Bounding H² instead of H: eight Majorana fermions with seven couplings

The γᵢ are Hermitian, with γᵢγⱼ + γⱼγᵢ = 2δᵢⱼ, and act on 16 states, of both fermion parities. A string is a Hermitian product such as iγ₁γ₂, and squares to 1. Enclose the lowest eigenvalue E₀ of
  (a) H = −2iγ₂γ₈ + 3iγ₃γ₅ + 4γ₁γ₃γ₇γ₈ + γ₁γ₄γ₅γ₆ − 2γ₁γ₄γ₅γ₈ − γ₁γ₄γ₇γ₈ + 3γ₁γ₅γ₇γ₈
  (b) H = 2iγ₂γ₈ − iγ₃γ₅ − 2γ₁γ₃γ₇γ₈ + 2γ₁γ₄γ₅γ₆ − 2γ₁γ₄γ₅γ₈ + γ₁γ₄γ₇γ₈ + 2γ₁γ₅γ₇γ₈

Bounds, including intermediate ones, are rounded outwards (lower ones down, upper ones up). Percentages come from the rounded numbers as printed.

(a) A sum Σ aP of mutually anticommuting strings squares to Σ a², so it is at least −√(Σ a²). Splitting the terms into such groups,
  3iγ₃γ₅ + γ₁γ₄γ₅γ₆ − 2γ₁γ₄γ₅γ₈ ≥ −√(9 + 1 + 4) = −√14
  −2iγ₂γ₈ + 4γ₁γ₃γ₇γ₈ − γ₁γ₄γ₇γ₈ + 3γ₁γ₅γ₇γ₈ ≥ −√(4 + 16 + 1 + 9) = −√30
and E₀ ≥ −√14 − √30 ≥ −9.2189.

In H², only commuting pairs leave cross terms:
  2(−2iγ₂γ₈)(3iγ₃γ₅) = 12γ₂γ₃γ₅γ₈
  2(−2iγ₂γ₈)(γ₁γ₄γ₅γ₆) = 4iγ₁γ₂γ₄γ₅γ₆γ₈
  2(3iγ₃γ₅)(−γ₁γ₄γ₇γ₈) = 6iγ₁γ₃γ₄γ₅γ₇γ₈
  2(4γ₁γ₃γ₇γ₈)(−2γ₁γ₄γ₅γ₈) = 16γ₃γ₄γ₅γ₇
  2(γ₁γ₄γ₅γ₆)(−γ₁γ₄γ₇γ₈) = 2γ₅γ₆γ₇γ₈
  2(γ₁γ₄γ₅γ₆)(3γ₁γ₅γ₇γ₈) = 6γ₄γ₆γ₇γ₈
So H² = 44 + 12γ₂γ₃γ₅γ₈ + 4iγ₁γ₂γ₄γ₅γ₆γ₈ + 6iγ₁γ₃γ₄γ₅γ₇γ₈ + 16γ₃γ₄γ₅γ₇ + 2γ₅γ₆γ₇γ₈ + 6γ₄γ₆γ₇γ₈.

Grouping again,
  12γ₂γ₃γ₅γ₈ + 6iγ₁γ₃γ₄γ₅γ₇γ₈ + 6γ₄γ₆γ₇γ₈ ≤ √(144 + 36 + 36) = 6√6
  4iγ₁γ₂γ₄γ₅γ₆γ₈ + 2γ₅γ₆γ₇γ₈ ≤ √(16 + 4) = 2√5
  16γ₃γ₄γ₅γ₇ ≤ 16
Thus H² ≤ 60 + 2√5 + 6√6 and E₀ ≥ −8.8978.

Squaring once more helps. B = H² − 44 has B² = 492 + 384γ₂γ₄γ₇γ₈ + 128iγ₁γ₂γ₃γ₆γ₇γ₈ + 192iγ₁γ₈ + 64γ₃γ₄γ₆γ₈ − 192γ₃γ₅γ₆γ₈, where
  192iγ₁γ₈ − 192γ₃γ₅γ₆γ₈ + 384γ₂γ₄γ₇γ₈ ≤ √(36864 + 36864 + 147456) = 192√6
  64γ₃γ₄γ₆γ₈ + 128iγ₁γ₂γ₃γ₆γ₇γ₈ ≤ √(4096 + 16384) = 64√5
so B ≤ 33.2478 and E₀ ≥ −8.7891.

For an upper bound, start from the uniform mixture with γ₁γ₄γ₅γ₈ = 1, γ₁γ₃γ₇γ₈ = −1. With c = cos θ and s = sin θ, U = exp(iθG/2) has U†PU = cP + i·sPG if P anticommutes with G. Apply U in turn for
  G = iγ₄γ₇, c₁ = 15/17, s₁ = 8/17
  G = γ₁γ₃γ₄γ₈, c₂ = 15/17, s₂ = 8/17
  G = γ₁γ₂γ₃γ₇, c₃ = 24/25, s₃ = −7/25
Only products of the fixed strings have nonzero means in the starting state, so ⟨iγ₂γ₈⟩ = −c₁c₂s₃ = 63/289, ⟨iγ₃γ₅⟩ = −c₁s₂c₃ = −576/1445, ⟨γ₁γ₃γ₇γ₈⟩ = −c₁c₂c₃ = −216/289, ⟨γ₁γ₄γ₅γ₆⟩ = ⟨γ₁γ₄γ₇γ₈⟩ = 0, ⟨γ₁γ₄γ₅γ₈⟩ = c₁c₂c₃ = 216/289, ⟨γ₁γ₅γ₇γ₈⟩ = −s₁ = −8/17. This gives ⟨H⟩ = −2·(63/289) + 3·(−576/1445) + 4·(−216/289) − 2·(216/289) + 3·(−8/17) ≤ −7.5280.

Hence −8.7891 ≤ E₀ ≤ −7.5280, a gap of 17% of the trial energy's depth below the spectrum's mean (at 0). Numerically (uncertified) E₀ ≈ −8.6811, so the upper bound has 91% of the slack.

(b) Grouping the terms,
  −iγ₃γ₅ + 2γ₁γ₄γ₅γ₆ − 2γ₁γ₄γ₅γ₈ ≥ −√(1 + 4 + 4) = −3
  2iγ₂γ₈ − 2γ₁γ₃γ₇γ₈ + γ₁γ₄γ₇γ₈ + 2γ₁γ₅γ₇γ₈ ≥ −√(4 + 4 + 1 + 4) = −√13
and E₀ ≥ −3 − √13 ≥ −6.6056.

The cross terms are
  2(2iγ₂γ₈)(−iγ₃γ₅) = 4γ₂γ₃γ₅γ₈
  2(2iγ₂γ₈)(2γ₁γ₄γ₅γ₆) = −8iγ₁γ₂γ₄γ₅γ₆γ₈
  2(−iγ₃γ₅)(γ₁γ₄γ₇γ₈) = 2iγ₁γ₃γ₄γ₅γ₇γ₈
  2(−2γ₁γ₃γ₇γ₈)(−2γ₁γ₄γ₅γ₈) = −8γ₃γ₄γ₅γ₇
  2(2γ₁γ₄γ₅γ₆)(γ₁γ₄γ₇γ₈) = −4γ₅γ₆γ₇γ₈
  2(2γ₁γ₄γ₅γ₆)(2γ₁γ₅γ₇γ₈) = 8γ₄γ₆γ₇γ₈
So H² = 22 + 4γ₂γ₃γ₅γ₈ − 8iγ₁γ₂γ₄γ₅γ₆γ₈ + 2iγ₁γ₃γ₄γ₅γ₇γ₈ − 8γ₃γ₄γ₅γ₇ − 4γ₅γ₆γ₇γ₈ + 8γ₄γ₆γ₇γ₈.

Grouping again,
  4γ₂γ₃γ₅γ₈ − 8iγ₁γ₂γ₄γ₅γ₆γ₈ + 8γ₄γ₆γ₇γ₈ ≤ √(16 + 64 + 64) = 12
  2iγ₁γ₃γ₄γ₅γ₇γ₈ − 4γ₅γ₆γ₇γ₈ ≤ √(4 + 16) = 2√5
  −8γ₃γ₄γ₅γ₇ ≤ 8
Thus H² ≤ 42 + 2√5 and E₀ ≥ −6.8171.

Squaring once more helps. B = H² − 22 has B² = 228 − 64γ₂γ₄γ₇γ₈ + 128iγ₁γ₂γ₃γ₆γ₇γ₈ − 32iγ₁γ₈ + 64γ₃γ₄γ₆γ₈ + 128γ₃γ₅γ₆γ₈, where
  −32iγ₁γ₈ + 64γ₃γ₄γ₆γ₈ ≤ √(1024 + 4096) = 32√5
  128γ₃γ₅γ₆γ₈ − 64γ₂γ₄γ₇γ₈ + 128iγ₁γ₂γ₃γ₆γ₇γ₈ ≤ √(16384 + 4096 + 16384) = 192
so B ≤ 22.1711 and E₀ ≥ −6.6462. Even so, squaring loses, and the first bound stands.

For an upper bound, start from the uniform mixture with γ₁γ₄γ₅γ₆ = iγ₂γ₈ = −1. Apply U in turn for
  G = γ₁γ₂γ₅γ₇, c₁ = 21/29, s₁ = −20/29
  G = iγ₆γ₈, c₂ = 12/13, s₂ = −5/13
  G = iγ₃γ₄γ₅γ₆γ₇γ₈, c₃ = 12/13, s₃ = −5/13
  G = γ₁γ₂γ₄γ₇, c₄ = 12/13, s₄ = −5/13
Then ⟨iγ₂γ₈⟩ = −c₁c₂c₃c₄ = −36288/63713, ⟨iγ₃γ₅⟩ = 0, ⟨γ₁γ₃γ₇γ₈⟩ = −c₂s₃ = 60/169, ⟨γ₁γ₄γ₅γ₆⟩ = −c₂c₃ = −144/169, ⟨γ₁γ₄γ₅γ₈⟩ = −s₂c₃ = 60/169, ⟨γ₁γ₄γ₇γ₈⟩ = c₁c₂c₃s₄ = −15120/63713, ⟨γ₁γ₅γ₇γ₈⟩ = s₁c₂c₃ = −2880/4901. This gives ⟨H⟩ = 2·(−36288/63713) − 2·(60/169) + 2·(−144/169) − 2·(60/169) − 15120/63713 + 2·(−2880/4901) ≤ −5.6759.

Hence −6.6056 ≤ E₀ ≤ −5.6759, a gap of 16% of the trial energy's depth below the spectrum's mean (at 0). Numerically E₀ ≈ −6.5426, so the upper bound has 93% of the slack.